Three different atoms in a one-dimensional trap

Atoms A, B and C of masses 6, 1 and 1 move on a continuous line, each in a harmonic trap with ħ = ω = 1. Pairs repel by gδ(x − x′), with g(AB) = 3, g(AC) = 1 and g(BC) = 3. E is the third level of even parity of the internal motion, without the centre of mass's ½.

Bounds are rounded outwards (lower ones down, upper ones up). Gaps come from the printed numbers.

In mass-scaled coordinates this is a plane oscillator, where a pair of reduced mass μ makes a δ line of strength γ = g√μ: 3√(6/7) = 2.7775 for AB, 1√(6/7) = 0.92582 for AC and 3√(1/2) = 2.1213 for BC. Each ordering fills a wedge of angle φ, with cos²φ = (6/7) × (6/7)/6² = 1/49 (81.79°) for BAC, cos²φ = (6/7) × (1/2)/1² = 3/7 (49.11°) for ABC and cos²φ = (6/7) × (1/2)/1² = 3/7 (49.11°) for ACB. Free levels are 1, 3, 3, 3, 5, 5, 5, 5, …, and hard cores on all three pairs give 1 + 180°/49.11° in ACB, so 3 ≤ E ≤ 4.666.

In the free states with (2, 0), (1, 1) and (0, 2) quanta along and across AB, √π V = 2.7775 × [[1, 0, 0], [0, 0, 0], [0, 0, 1/2]] + 0.92582 × [[0.4802, −0.0939, 0.0300], [−0.0939, 0.0600, 0.1938], [0.0300, 0.1938, 0.9598]] + 2.1213 × [[17/49, −0.1000, 18/49], [−0.1000, 36/49, −0.2499], [18/49, −0.2499, 41/98]] ≈ [[3.958, −0.299, 0.807], [−0.299, 1.614, −0.351], [0.807, −0.351, 3.165]], with eigenvalues 1.531, 2.679 and 4.527, so first order estimates 3 + 2.679/√π = 4.511.

Weinstein weakens each line by letting it act on only n Hermite modes. With G their free resolvent, each negative eigenvalue of 1/γ + G(ε) is a level lifted above ε. Take ε = 3.27 and the mode exp(−x²/2), which leaves 2.77 for the motion across. On one line G = Γ(−1.135)/2Γ(−0.635) = −0.93383. Between lines √π G = Σⱼ C(2j, j) 4⁻ʲ cos²ʲφ/(2j + 1 − ε):
AB and AC: −1/2.27 − (1/98)/0.27 + (3/19208)/1.73 + 2.66×10⁻⁶/3.73 + 4.74×10⁻⁸/5.73 + …, so the whole series gives G = −0.26981
AB and BC: −1/2.27 − (3/14)/0.27 + (27/392)/1.73 + (135/5488)/3.73 + 0.00922/5.73 + …, so G = −0.66884
AC and BC: −1/2.27 − (3/14)/0.27 + (27/392)/1.73 + (135/5488)/3.73 + 0.00922/5.73 + …, so G = −0.66884.
On AB, AC and BC, 1/γ + G = [[0.36004 − 0.93383, −0.26981, −0.66884], [−0.26981, 1.08012 − 0.93383, −0.66884], [−0.66884, −0.66884, 0.47140 − 0.93383]], with eigenvalues −1.46, −0.025 and 0.599. Of four free levels under 3.27, two can stay, so E ≥ 3.27. At 3.32, [[−0.400, −0.261, −0.593], [−0.261, 0.320, −0.593], [−0.593, −0.593, −0.289]] lifts one of four, too few.

Rayleigh–Ritz with polynomials in each wedge's polar coordinates gives upper bounds. Gaps are relative to the shift from 3, about 0.908.
n | trial functions | lower | upper | gap | time
1 | hard cores | 3.27 | 4.67 | 154% | 60 ms
2 | 19 | 3.900 | 3.963 | 6.9% | 70 ms
4 | 61 | 3.90764 | 3.90791 | 0.030% | 80 ms
8 | 127 | 3.907844 | 3.907894 | 0.0055% | 0.12 s
16 | 271 | 3.907879 | 3.907893 | 0.0015% | 0.24 s
32 | 433 | 3.9078884 | 3.9078930 | 0.00051% | 0.65 s
So 3.9078884 ≤ E ≤ 3.9078930. Eight modes give 3.544 without AB (whose trial ⟨V⟩ is 0.308), 3.740 without AC (whose trial ⟨V⟩ is 0.146) and 3.872 without BC (whose trial ⟨V⟩ is 0.055).

The same methods enclose the other low levels of this symmetry.
level | free | bounds (lower at n = 8) | all cores hard
lowest | 1 | [2.4321, 2.4334] | 1 + 180°/81.79° ≈ 3.201 in BAC
second | 3 | [3.57475, 3.57486] | 1 + 180°/49.11° ≈ 4.665 in ABC
fourth | 3 | [4.3139, 4.3174] | 3 + 180°/81.79° ≈ 5.201 in BAC
fifth | 5 | [5.069799, 5.069801] | 1 + 360°/81.79° ≈ 5.402 in BAC
sixth | 5 | [5.51279, 5.51306] | 3 + 180°/49.11° ≈ 6.665 in ABC

Scaling all couplings:
g(AB), g(AC), g(BC) | lower at n = 16 | upper
0.3, 0.1, 0.3 | 3.1419769 | 3.1419774
1.5, 0.5, 1.5 | 3.572837 | 3.572851
6, 2, 6 | 4.2339952 | 4.2339980
30, 10, 30 | 4.5849073 | 4.5849080